Josephson array at offset charge 1/3 on the hexagonal diamond lattice: moment bootstrap

On the infinite hexagonal diamond lattice (puckered honeycomb layers, joined by axial bonds), each site has a phase θ and an integer charge n = −i∂/∂θ. A site has 3 layer bonds and 1 axial bond. With ν = n − 1/3 and θ_ij = θ_i − θ_j,
H = ½ Σ ν_i² − (1/8) Σ_layer cos θ_ij − ¼ Σ_axial cos θ_ij.
Bound the ground-state energy per site, e.

Bounds and proved ranges are rounded outwards (lower ends down, upper ends up). Gaps come from the rounded bounds.

A first lower bound is an uncertainty relation. Let C + iS = (1/8) Σ_layer exp i(θ − θ_j) + ¼ exp i(θ − θ_axial) around a site, so that C² + S² ≤ 25/64. For A = ν − i(2/3)S, A†A ≥ 0 reads ν² ≥ (2/3)C − (4/9)S². A site's energy is at least ½ν² − ½C ≥ (2/9)C² − (1/6)C − 25/288, so e ≥ −17/144. Using instead ν² ≥ 1/9 and C ≤ 5/8 gives −37/144.

Trial states give the upper bounds 0.0141 from a mean-field product with ⟨n⟩ = 0.26 and |⟨exp iθ⟩| = 0.61; 0.0075 from a product of clusters of 4 sites.

The bootstrap works with the moments of a large periodic lattice's ground state, which stays a ground state when averaged over the space group, complex conjugation and the global phase. Let 1 be a neighbour of site 0 across a layer bond and 2 be a neighbour across an axial bond, with a prime for another such neighbour, and average over the choices. Products are Weyl-ordered. Then
e = ½⟨ν²⟩ − (3/16)⟨cos(θ₀ − θ₁)⟩ − (1/8)⟨cos(θ₀ − θ₂)⟩.
Minimizing this under constraints that the ground state obeys gives a lower bound. For any operators O, the matrix ⟨O†O′⟩ is positive (positivity), and ⟨[H, O]⟩ = 0 (stationarity). As no O can lower the energy, the matrix G(O, O′) = ½⟨O†[H, O′] + O′†[H, O]⟩ is positive too (stability). For example,
⟨[H, ν₀ exp i(θ₀ − θ₁)]⟩ = −1/16 − (1/8)⟨cos(θ₁ − θ₁′)⟩ − (1/8)⟨cos(θ₁ − θ₂)⟩ − ⟨ν₀ν₁ cos(θ₀ − θ₁)⟩ + ⟨ν₀² cos(θ₀ − θ₁)⟩ + (1/16)⟨cos(2θ₀ − 2θ₁)⟩ + (1/8)⟨cos(2θ₀ − θ₁ − θ₁′)⟩ + (1/8)⟨cos(2θ₀ − θ₁ − θ₂)⟩ = 0
⟨[H, ν₀ exp i(θ₀ − θ₂)]⟩ = −1/8 − (3/16)⟨cos(θ₁ − θ₂)⟩ − ⟨ν₀ν₂ cos(θ₀ − θ₂)⟩ + ⟨ν₀² cos(θ₀ − θ₂)⟩ + (1/8)⟨cos(2θ₀ − 2θ₂)⟩ + (3/16)⟨cos(2θ₀ − θ₁ − θ₂)⟩ = 0
G(exp(iθ), exp(iθ)) = 1/2 + ⟨ν⟩
G(exp(−iθ), exp(−iθ)) = 1/2 − ⟨ν⟩
G(exp i(θ₀ − θ₁), exp i(θ₀ − θ₁)) = 1

The first rung is positivity for the operators 1, ν₀, and ν_j and exp ±iθ_0j for the 4 neighbours j of site 0. Later rungs add stationarity and stability, which grow with the moments in use, and these groups of operators (not counting any that the first rung has):
phases (17 operators): exp iθ within two steps
far (36 operators): ν and exp iθ_ij on bonds with an end within one step
two-step (36 operators): exp iθ_ik for two-step paths ijk that contain site 0
doubles (44 operators): exp 2iθ_ij on bonds at site 0, and exp ±i(θ_ji + θ_jk) for paths ijk that contain site 0
kicks (52 operators): exp iθ_i times 1, ν_i, ν_j or exp iθ_ij, and adjoints, on the same bonds
currents (16 operators): ν_i exp ±iθ_ij there
integers: ⟨O†N(N − 1)O′⟩ is positive for phase factors O, as N = n₀ or n₀ + n_j is a whole number
Each dual certificate is checked in interval arithmetic. Its residual is controlled by a priori bounds from ⟨ν²⟩ ≤ 0.74, which holds because e is at most the energy of n = 0.

Each row keeps the earlier constraints. Where there was a choice, the first column shows the gap that each candidate would leave, and the best was taken. Gaps to 0.0075 are relative to the best trial state's gain over the state n = 0, which is 1/18 − 0.0075 ≈ 0.0481.
gap if added | added | moments | largest matrix | e ≥ | gap | seconds (other candidates excluded)
– | first rung | 19 | 14 | −0.0908 | 204% | 0.02
phases 204%, far 191%, two-step 166%, doubles 150%, kicks 126%, currents 127%, integers 172%, stationarity 204%, stability 204% | kicks | 67 | 26 | −0.0533 | 126% | 0.04
phases 126%, far 126%, two-step 123%, doubles 126%, currents 126%, integers 74%, stationarity 123%, stability 126% | integers | 109 | 26 | −0.0282 | 74% | 0.07
phases 74%, far 74%, two-step 73%, doubles 74%, currents 68%, stationarity 70%, stability 74% | currents | 111 | 30 | −0.0254 | 68% | 0.08
phases 68%, far 59%, two-step 53%, doubles 64%, stationarity 65%, stability 68% | two-step | 341 | 66 | −0.0180 | 53% | 0.2
phases 53%, far 50%, doubles 51%, stationarity 51%, stability 53% | far | 517 | 102 | −0.0164 | 50% | 0.5
phases 50%, doubles 47%, stationarity 46%, stability 50% | stationarity | 517 | 102 | −0.0148 | 46% | 0.6
phases 46%, doubles 43%, stability 46% | doubles | 829 | 146 | −0.0134 | 43% | 2
phases 43%, stability 43% | phases | 829 | 146 | −0.0134 | 43% | 2
– | stability | 910 | 146 | −0.0134 | 43% | 2
The last rung has 61 stationarity equations. Its gap is 98% without integers, 62% without currents, 50% without two-step, 49% without far, 47% without stationarity, 46% without doubles and still 43% without any one of kicks, phases or stability.

Some optimal moments of the first and last rungs follow. They are uncertified, and quantities at an optimum use their unrounded values. Extremizing a moment on the last rung, with the energy held below the best trial state's, proves a range for it. A dash marks a first-rung moment that isn't in e.
moment | first rung | last rung | proved range
⟨ν⟩ | – | −0.09 | −0.28 to 0.17
⟨ν²⟩ | 0.11 | 0.25 | 0.17 to 0.34
⟨cos(θ₀ − θ₁)⟩ | 0.46 | 0.42 | 0.21 to 0.52
⟨cos(θ₀ − θ₂)⟩ | 0.49 | 0.47 | 0.22 to 0.58
⟨ν₀ν₁⟩ | – | −0.03 | −0.14 to 0.09
⟨cos(2θ₀ − 2θ₁)⟩ | – | 0.02 | −0.09 to 0.11
The mean charge ⟨n⟩ = ⟨ν⟩ + 1/3 is strictly between 0 and 1, which excludes a Mott insulator of integer filling. In all, −0.0134 ≤ e ≤ 0.0075.

With kicks, integers, currents, two-step and far added, at other Josephson couplings:
factor | e ≥ | trial state's e | ⟨ν⟩
1/4 | 0.05364 | 0.05386 | −0.3338 to −0.3278
1/2 | 0.0428 | 0.0489 | −0.34 to −0.07
2 | −0.181 | −0.140 | −0.32 to 0.28
4 | −0.585 | −0.541 | −0.30 to 0.30